Twelve spin-polarized electrons on Haldane's sphere at 2l = 21 with Coulomb repulsion in the n = 2 level

N = 12 spin-polarized electrons share the 22 orbitals of one Landau level on a sphere, a finite shell with l = 21/2. That is the value 2l = (5/3) N + 1 of Jain's ν = 3/5 state. With n_m the number of pairs of angular momentum 2l − m (m odd), and Haldane's pseudopotentials V_m as coefficients,
H = 0.4402 n₁ + 0.4031 n₃ + 0.3443 n₅ + 0.2782 n₇ + 0.2461 n₉ + 0.2265 n₁₁ + 0.2136 n₁₃ + 0.2048 n₁₅ + 0.1991 n₁₇ + 0.1957 n₁₉ + 0.1943 n₂₁.
These are the rounded values for 1/r (in units of e²/εℓ) in the n = 2 Landau level, with r the chord in magnetic lengths ℓ and radius √(17/2). There is no neutralizing background. Bound the ground-state energy E.

Bounds are rounded outwards (lower ones down, upper ones up), and the certificate's constant down. Gaps come from the printed numbers.

The 11 numbers n_m ≥ 0 sum to 66. Spread evenly over the pair states they give 20.731, the mean energy of all 646,646 states. The occupations 1110000000111111111000 of the L_z orbitals give E ≤ 20.196. An unrestricted determinant (0.2 s) gives E ≤ 20.189. The best vector in 16,660 occupation states (2 s) gives E ≤ 20.087. Gaps to the best upper bound are given as shares of the 0.644 gained below that mean.

Minimizing ⟨H⟩ over mean n_m, under conditions that every state obeys, bounds E from below. The rank-k density multipole has the square G_k = 12 + 2 Σ R_k(m) n_m ≥ 0, where the 6j symbol in R_k(m) = 22(−1)^m{21/2 21/2 21−m; 21/2 21/2 k} makes it a polynomial in x = (21 − m)(22 − m)/241.5 − 1: R₁ = x, R₂ = (483 x² + 2 x − 161)/320. The ten holes form h_m = n_m − (1/11) w_m ≥ 0 pairs in a channel of w_m states, so n₁ ≥ 41/11, n₃ ≥ 37/11, n₅ ≥ 3 and so on.
With G₁ alone, the minimum 18.847 has n₁ = 3 and n₇ = 63, where R₁ ≈ 0.739, −0.130 and G₁ = 0. Dually, with rounded multipliers, every V_m ≥ 0.3025 + 0.1863 R₁, and Σ R_k n_m ≥ −6, so E ≥ 66·0.3025 − 6·0.1863 ≥ 18.847.
With G₁ and G₂ alone, the minimum 19.499 has n₁ ≈ 17.51, n₉ ≈ 45.74 and n₂₁ = 2.75, where R₂ ≈ 0.326, −0.316, 1.000 and G₁ = G₂ = 0. Dually, again with rounded multipliers, every V_m ≥ 0.3129 + 0.1558 R₁ + 0.0371 R₂, so E ≥ 66·0.3129 − 6·0.1929 ≥ 19.494.
With G₁, …, G₅ alone, the minimum 19.665 has n₁ ≈ 14.99, n₅ ≈ 1.49, n₇ ≈ 30.61 and n₁₃ ≈ 18.91, where R₅ ≈ −0.468, 0.260, −0.205, 0.365 and G₁ = G₂ = G₅ = 0.
With G₁, …, G₆ alone, the minimum 19.816 has n₁ ≈ 12.53, n₃ ≈ 6.47, n₇ ≈ 23.53, n₁₁ ≈ 11.44, n₁₃ ≈ 11.31 and n₂₁ ≈ 0.716, where R₆ ≈ −0.432, 0.356, −0.253, 0.308, −0.103, 1.000 and G₁ = G₂ = G₄ = G₅ = G₆ = 0.
Each row gives the bound, and the multipole that its minimum violates most, both from unrounded n_m.
conditions | E ≥ | gap | worst multipole | time
G_k, k ≤ 1 | 18.847 | 193% | G₂ = −46 | <1 ms
G_k, k ≤ 2 | 19.499 | 91% | G₅ = −41 | <1 ms
G_k, k ≤ 3 | 19.499 | 91% | G₅ = −41 | <1 ms
G_k, k ≤ 4 | 19.499 | 91% | G₅ = −41 | <1 ms
G_k, k ≤ 5 | 19.665 | 66% | G₆ = −21 | 1 ms
G_k, k ≤ 6 | 19.816 | 42% | G₁₀ = −8.8 | 1 ms
G_k, k ≤ 8 | 19.816 | 42% | G₁₀ = −8.8 | 2 ms
G_k, k ≤ 10 | 19.841 | 38% | G₁₅ = −3.7 | 3 ms
G_k, k ≤ 12 | 19.841 | 38% | G₁₅ = −3.7 | 3 ms
G_k, k ≤ 16 | 19.845 | 38% | G₁₉ = −1.3 | 4 ms
G_k, k ≤ 20 | 19.849 | 37% | all ≥ 0 | 6 ms
all G_k, holes | 19.872 | 33% | all ≥ 0 | 7 ms
Onsager's choice, subtracting the potential's own multipole expansion, gives 18.997 (gap 169%).

A rounded certificate for the full linear program subtracts
0.0895 G₁ + 0.0103 G₂ + 0.0173 G₅ + 0.0067 G₆ + 0.0032 G₁₀ + 0.001 G₁₈ + 0.0086 h₁₅ + 0.0309 h₁₇ + 0.044 h₁₉ + 0.0421 h₂₁
from H, leaving the constant −1.47673 and pair energies ≥ 0.32340. So E ≥ 66·0.32340 − 1.47673 ≥ 19.867. The best trial state's excess of 0.220 over that sits, by unrounded values, in G₅ (32%), h₁₇ (15%), G₆ (15%), h₁₅ (10%), G₂ (9%) and G₁₀ (9%), with the other 10% in smaller terms. The unrounded certificate, which isn't printed, proves the stronger 19.872.

For cubic O, O†O + OO† has no three-body part, so it constrains the n_m too. Its positivity for O = a†a†a† (T1: 27 blocks up to 4×4, 60 ms) gives 19.982 (gap 16%). Adding O = a†a†a (T2: 31 blocks up to 11×11, 0.1 s) gives 20.024 (gap 9.8%). In all, 20.024 ≤ E ≤ 20.087, with the lower bound from the run with T2, whose own certificate isn't printed.

The mean n_m for m ≤ 19 at each optimum, and the structure factor from all the unrounded n_m (uncertified):
m | x | spread evenly | linear program | + T1, T2 | best trial
1 | 0.74 | 11.71 | 13.10 | 11.31 | 10.86
3 | 0.42 | 10.57 | 3.50 | 7.14 | 7.95
5 | 0.13 | 9.43 | 6.19 | 6.81 | 7.73
7 | −0.13 | 8.29 | 16.52 | 12.53 | 10.74
9 | −0.35 | 7.14 | 4.23 | 8.27 | 8.98
11 | −0.54 | 6.00 | 12.50 | 8.62 | 7.78
13 | −0.70 | 4.86 | 7.41 | 5.53 | 5.49
15 | −0.83 | 3.71 | 1.18 | 3.45 | 3.75
17 | −0.92 | 2.57 | 0.82 | 1.60 | 1.88
19 | −0.98 | 1.43 | 0.45 | 0.62 | 0.73
G_k/12 for k = 1, …, 12, linear program: 0, 0, 2.09, 0.16, 0, 0, 0.02, 1.23, 0.62, 0, 1.09, 1.44.
+ T1, T2: 0.00, 0.11, 1.48, 0.33, 0.21, 0.31, 0.57, 0.71, 0.48, 0.40, 0.70, 0.94.
Best trial: 0.00, 0.16, 1.28, 0.35, 0.34, 0.40, 0.60, 0.58, 0.51, 0.52, 0.63, 0.72.

Adding ⟨H⟩ ≤ 20.087 and extremizing each quantity proves that every ground state has 9.87 ≤ ⟨n₁⟩ ≤ 12.26, 5.84 ≤ ⟨n₃⟩ ≤ 9.84, 11.95 ≤ ⟨G₃⟩ ≤ 18.34 and G₁ ≤ 0.769. As L(L + 1) = 120.75 G₁, its angular momentum is L ≤ 9, out of a possible 60.